Ground-state energy in 12 dimensions of matter with the Riesz repulsion 1/r²⁰

Identical classical particles lie in 12 dimensions at mean density 1, with the pair energy v(r) = 1/r²⁰. Bound e₀, the infimum of the energy per particle e over all periodic configurations, with any cell and any number of particles in it.

Bounds are rounded outwards (lower ones down, upper ones up). Gaps come from the printed bounds, and shares of the slack are rounded so that they add up.

The potential is a mixture of Gaussians, v = ∫ exp(−τr²) dμ with dμ = τ⁹ dτ/Γ(10). Each is positive and has a positive transform, so it contributes at least the larger of 0 and [(π/τ)⁶ − 1]/2. So split v at τ = π into the narrow part s = Γ(10, πr²)/(Γ(10) r²⁰) and the wide part w, with ŵ(k) = ∫₀^π (π/τ)⁶ exp(−π²k²/τ) dμ. Poisson summation gives
e = b + ½ Σ n s(r) + ½ Σ m ŵ(k),
where n is the mean number of partners at distance r, m ≥ 0 is the Bragg intensity at |k| > 0 (1 for each reciprocal vector of a lattice), and transforms use exp(−2πik·x). Both sums are nonnegative, as in Onsager's argument, so e₀ ≥ b = [ŵ(0) − w(0)]/2 ≈ (0.064517 − 0.025807)/2, which rounds down to 0.019355.

Crystals, with both sums taken over all shells and their tails bounded:
crystal | first two r (n) | ½ Σ n s | first two k (m) | ½ Σ m ŵ | e, at most
Coxeter–Todd | 1.52 (756), 1.861 (4032) | 0.0735 | 1.52 (756), 1.861 (4032) | 0.0065 | 0.0994
D₁₂⁺ | 1.414 (264), 1.732 (2048) | 0.1254 | 1.414 (264), 1.732 (2048) | 0.0076 | 0.1524
D₁₂ | 1.335 (264), 1.888 (7944) | 0.3890 | 1.059 (24), 1.498 (264) | 0.0152 | 0.4236
D₁₂* | 1.059 (24), 1.498 (264) | 3.8063 | 1.335 (264), 1.888 (7944) | 0.0133 | 3.8390
ℤ¹² | 1 (24), 1.414 (264) | 12.1056 | 1 (24), 1.414 (264) | 0.0250 | 12.1500

The sums can't both be small. For any radial Schwartz function g, Σ n g(r) − Σ m ĝ(k) = ĝ(0) − g(0), so g ≤ s and ĝ ≥ −ŵ give Cohn and Kumar's bound e₀ ≥ b + [ĝ(0) − g(0)]/2. One shell, the same in r and k, satisfies this identity for every cubic in x = πr² times e⁻ˣ if x² − 12x + 28 = 0 and n = m = eˣ/((1/3)x − 1). The larger root is x = 8.828, so r = 1.6764 and n = 3513. A cubic can thus gain at most (3513/2)(1.986×10⁻⁵ + 2.801×10⁻⁶), which rounds up to 0.0399. With x = πr² and y = πk², the transform takes x, x², x³ times e⁻ˣ to 6 − y, 42 − 14y + y², 336 − 168y + 24y² − y³ times e⁻ʸ. So
g = (0.0528 + 0.00618x + 0.00671x² − 0.000724x³) e⁻ˣ has
ĝ = (0.128436 + 0.021512y − 0.010666y² + 0.000724y³) e⁻ʸ.
Interval arithmetic proves both inequalities for this pair, which gains 0.037818: e₀ ≥ 0.057.

Optimized polynomials, verified in the same way. Gaps are relative to the upper bound. The shells (uncertified) are the first with a weight over 0.001 in the relaxed optimum, the cheapest n, m ≥ 0 that obey Poisson's formula to that degree. No configuration need have them.
degree | r (n) | k (m) | lower bound | gap | seconds
3 | 1.676 (3513) | 1.676 (3513) | 0.0591 | 41% | 0.06
7 | 1.611 (1930), 2.229 (6.98×10⁴) | 1.611 (1930), 2.229 (6.98×10⁴) | 0.0735 | 26% | 0.1
11 | 1.595 (1646), 2.153 (3.92×10⁴) | 1.595 (1646), 2.153 (3.92×10⁴) | 0.0777 | 22% | 0.1
19 | 1.589 (1551), 2.123 (3.07×10⁴) | 1.589 (1551), 2.123 (3.07×10⁴) | 0.0793 | 20% | 0.1
31 | 1.588 (1540), 2.119 (29670) | 1.588 (1540), 2.119 (29670) | 0.0794 | 20% | 0.3
So 0.0794 ≤ e₀ ≤ 0.0994.

On the Coxeter–Todd crystal, the slack n (s − g)/2 or m (ŵ + ĝ)/2 of the last g is shared as 32.8% at r = 1.52, 29.9% at r = 1.861, 0.3% at r = 2.149, 11.5% at k = 1.52, 19.7% at k = 1.861, 0.3% at k = 2.149 and 5.5% farther out.

With the g of degree 31, Σ n (s − g) is at most twice the gap of 0.0200 in any configuration at least as good as the best crystal here. For r ≤ 1.25, s − g ≥ 0.0087, so a particle averages at most 4.6 partners there, where an ideal gas has 19.